Orientation of trichlorofluorosilane in 300 kV/cm and 80 GW/cm²

Treat trichlorofluorosilane (SMILES F[Si](Cl)(Cl)Cl) as a rigid symmetric top with B = 1.805 GHz. A static field of 300 kV/cm acts on its dipole of 0.66 D, and a nonresonant laser of 80 GW/cm², polarized along that field, acts on its polarizability anisotropy of −2.2 Å³ (B3LYP/def2-SVPD). The coupling is 0.5034 GHz per D·kV/cm and 0.3163 GHz per Å³·GW/cm². In units of B, rounded, with constants dropped and nuclear spin ignored,

H = J² − 55.2 cos θ + 30.8 cos²θ,

where θ is the angle between axis and field. The angular momentum J has projection M = 0 on the field and K = 3 on the axis. Bound the lowest energy E in this sector, and its ⟨cos θ⟩. All claims are about this model, not about experiment.

Bounds, including derived ones and the tabulated min U and max U, are rounded outwards (lower ones down, upper ones up). Slacks come from the printed numbers.

Put c = cos θ and write the state's θ dependence as (1 − c²)^(3/2)f(c). Then H takes f to −(1 − c²)f″ + 8cf′ + (12 − 55.2c + 30.8c²)f. Dropping the derivatives gives E ≥ −12.74, from c = 0.896. The field-free state f = 1 has ⟨c⟩ = 0 and ⟨c²⟩ = 1/9, so E ≤ 15.43.

For f = exp(∫W dc) the local energy is

U = 12 − 55.2c + 30.8c² + 8cW − (1 − c²)(W′ + W²),

and Barta's inequalities put E between its least and greatest values on [−1, 1]. The least is concave in W, so finding a good polynomial W is a convex problem.

W = 2.5 gives U = 5.75 − 35.2c + 37.05c², with minimum −2.61 at c = 0.48.

W = 3.73 − 2.29c gives U = 0.3771 − 8.2766c + 18.8588c² − 17.0834c³ + 5.2441c⁴, with minima −0.875 at c = 0.41 and −0.880 at c = 1.

W = 3.932 − 2.872c + 0.442c² gives U ≈ −0.58862 − 2.04259c + 8.68835c² − 15.62656c³ + 11.52891c⁴ − 2.53885c⁵ + 0.19536c⁶, with minima −0.7583 at c = 0.23 and −0.7589 at c = 0.66.

In the table, Ritz's upper bound uses a polynomial f of one degree more than W. Degree 25 gives E ≤ −0.73414074, which is 16.2 below the field-free state's energy. Slack is the distance from min U up to that bound, relative to 16.2. The moments are those of the dual optimum, an uncertified distribution on the lowest points of U.

degree of W | min U | slack | max U | Ritz | ⟨c⟩ | ⟨c²⟩ | time
0 | −2.7 | 12% | 78 | 2.5 | 0.478 | 0.229 | 30 ms
1 | −0.88 | 0.90% | 50 | −0.46 | 0.496 | 0.291 | 50 ms
2 | −0.759 | 0.15% | 41 | −0.7302 | 0.494 | 0.287 | 70 ms
3 | −0.7389 | 0.029% | 32 | −0.7302 | 0.495 | 0.288 | 100 ms
5 | −0.73440 | 0.0016% | 21 | −0.7341390 | 0.495 | 0.288 | 200 ms
7 | −0.734161 | 0.00013% | 14 | −0.73414071 | 0.495 | 0.288 | 300 ms
10 | −0.73414134 | 3.7×10⁻⁶% | 6.5 | −0.73414074 | 0.495 | 0.288 | 600 ms

The state of degree 25 has ⟨c⟩ = 0.495 and ⟨c²⟩ = 0.288. Altogether −0.73414134 ≤ E ≤ −0.73414074, or about −1.325 GHz for trichlorofluorosilane. Barta's lower bound is closer than Ritz's upper one at degree 0 and 1. The constant W = 55.2/8 would make U flat, and the bound exact, if the cos²θ coupling were W² ≈ 47.6 in place of −30.8.

E is concave in the coupling x = 55.2 of cos θ, with slope −⟨cos θ⟩. Lower bounds on either side (each from its own W), with the Ritz bound at x (rounded up), therefore enclose the slope. W of degree 0 gives E ≥ 8.6 at x = 25.2 and E ≥ −19.2 at 85.2, so (8.6 + 0.7)/30 ≤ ⟨cos θ⟩ ≤ (−0.7 + 19.2)/30, or 0.31 ≤ ⟨cos θ⟩ ≤ 0.62. W of degree 1 gives E ≥ 3.8 at x = 45.2 and E ≥ −6.08 at 65.2, so (3.8 + 0.73)/10 ≤ ⟨cos θ⟩ ≤ (−0.73 + 6.08)/10, or 0.453 ≤ ⟨cos θ⟩ ≤ 0.535. W of degree 10 gives E ≥ −0.7291951 at x = 55.19 and E ≥ −0.7390882 at 55.21, so (−0.7291951 + 0.7341407)/0.01 ≤ ⟨cos θ⟩ ≤ (−0.7341407 + 0.7390882)/0.01, or 0.49456 ≤ ⟨cos θ⟩ ≤ 0.49475. The mean dipole of trichlorofluorosilane along the field is between 0.32640 and 0.32654 D.

Gaps and ratios use the printed bounds unless stated. Intermediate decimals and uncertified values are each rounded from full precision. The final lower bound is the table's at degree 10.